Temple's bound with a proved gap for an open chain of 8 sites in the Hubbard model

The eight sites have one orbital each, and the seven bonds are 1–2–…–8. The Hamiltonian is H = −t Σ hᵢⱼ + U Σ nᵢ↑nᵢ↓, where hᵢⱼ = Σσ (c†ᵢσ cⱼσ + h.c.) hops along a bond. Here t = 1 and U = 2, so energies are in units of t.

With five electrons and total spin 1/2, this finite lattice model has 1,008 multiplets, with energies E₀ ≤ E₁ ≤ …. We bound E₀ from both sides, using only products of the Hamiltonian with vectors.

Bounds are rounded outwards: lower ones (including Temple's ρ) down, and upper ones (the mean energies) up. Differences and percentages come from the printed numbers.

Temple's inequality says that a state with mean energy m and variance σ² gives E₀ ≥ m − σ²/(ρ − m), provided that m < ρ ≤ E₁. It follows from ⟨(H − E₀)(H − ρ)⟩ ≥ 0. A Ritz value for E₁ is an upper bound, so it can't serve as ρ. But the repulsion is positive, so no level Eⱼ falls as U grows, and at U = 0 all are known. The one-electron levels are ±1.8794, ±1.5321, ±1 and ±0.3473. Listing their occupations from the lowest up, the free doublets begin:

level | occupations | energy
E₀ | 221 | −7.8230
E₁ | 212 | −7.2909
E₂ | 2201 | −7.1703
E₃ | 122 | −6.9436
E₄–E₅ | 2111 | −6.6382
E₆ | 22001 | −6.4757
E₇–E₈ | 1211 | −6.2909

The free E₁ gives ρ = −7.291, but at U = 2 the best trial state has m = −6.6327459, which is above it. So start from E₇ ≥ −6.291 and raise U in steps, with the start and the steps planned from the numerical low spectrum up to the final U. Eⱼ ≥ x means that at most j levels lie below x, so finding i of them in a window under x leaves at most j − i below the window, there and at all larger U. Residuals verify each value to 10⁻⁴ (0.04 s in all, without the planning).

U | known | eigenvalues found below that | conclusion
0.2 | E₇ ≥ −6.291 | −6.3232 | E₆ ≥ −6.324
0.35 | E₆ ≥ −6.324 | −6.3590, −6.3656 | E₄ ≥ −6.366
0.85 | E₄ ≥ −6.366 | −6.379902 | E₃ ≥ −6.381
1.15 | E₃ ≥ −6.381 | −6.3880 | E₂ ≥ −6.389
1.5 | E₂ ≥ −6.389 | −6.3946 | E₁ ≥ −6.395

So ρ = −6.395 is valid at U = 2, whereas such a chain from E₄ or E₆ is estimated to end near −6.70 or −6.56. The trial states are Lanczos vectors grown from the free ground doublet, which has Σ⟨nᵢ↑nᵢ↓⟩ = 2×0.0335 + 2×0.1457 + 2×0.1111 + 2×0.0986 = 0.7778, and so m ≈ −7.8230 + 2×0.7778. The tridiagonal matrix begins with −6.27, −0.79, 0.75, 1.94, 0.68 on its diagonal and 1.34, 2.08, 4.21, 3.10 beside it. Lehmann's bound is Temple's for the vector of the same Krylov space that makes it highest. Widths are shares of the 0.366 that m gains in all.

Lanczos steps | m ≥ E₀ | σ² | ρ − m | Temple | width | Lehmann | width
0 | −6.267 | 1.80 | −0.128 | no bound | – | no bound | –
1 | −6.5786 | 0.220 | 0.1836 | −7.78 | 328% | −7.68 | 301%
2 | −6.611 | 0.0866 | 0.216 | −7.02 | 112% | −6.90 | 79%
3 | −6.626 | 0.0234 | 0.231 | −6.73 | 28% | −6.699 | 20%
4 | −6.630 | 0.00934 | 0.235 | −6.670 | 11% | −6.656 | 7.1%
6 | −6.6324 | 0.00144 | 0.2374 | −6.6385 | 1.7% | −6.6360 | 0.98%
8 | −6.63271 | 0.000167 | 0.23771 | −6.63342 | 0.19% | −6.63315 | 0.12%
10 | −6.6327459 | 0.0000175 | 0.2377459 | −6.632820 | 0.020% | −6.632793 | 0.013%

Taking E₀ ≈ −6.6327459, after two steps the upper bound is off by 0.022 and Temple's by 0.39. The inequality allows the admixed states to sit at ρ, 0.238 above E₀, while their typical excitation energy σ²/(m − E₀) is 0.0866/0.022 ≈ 3.9. The numerical E₁ ≈ −6.188 in place of ρ would narrow Temple's last bracket by a factor of 1.87. Temple's last bound is −6.632820, and Lehmann's best gives −6.632793 ≤ E₀ ≤ −6.6327459. This doublet is nondegenerate, with the next at least 0.2377459 higher.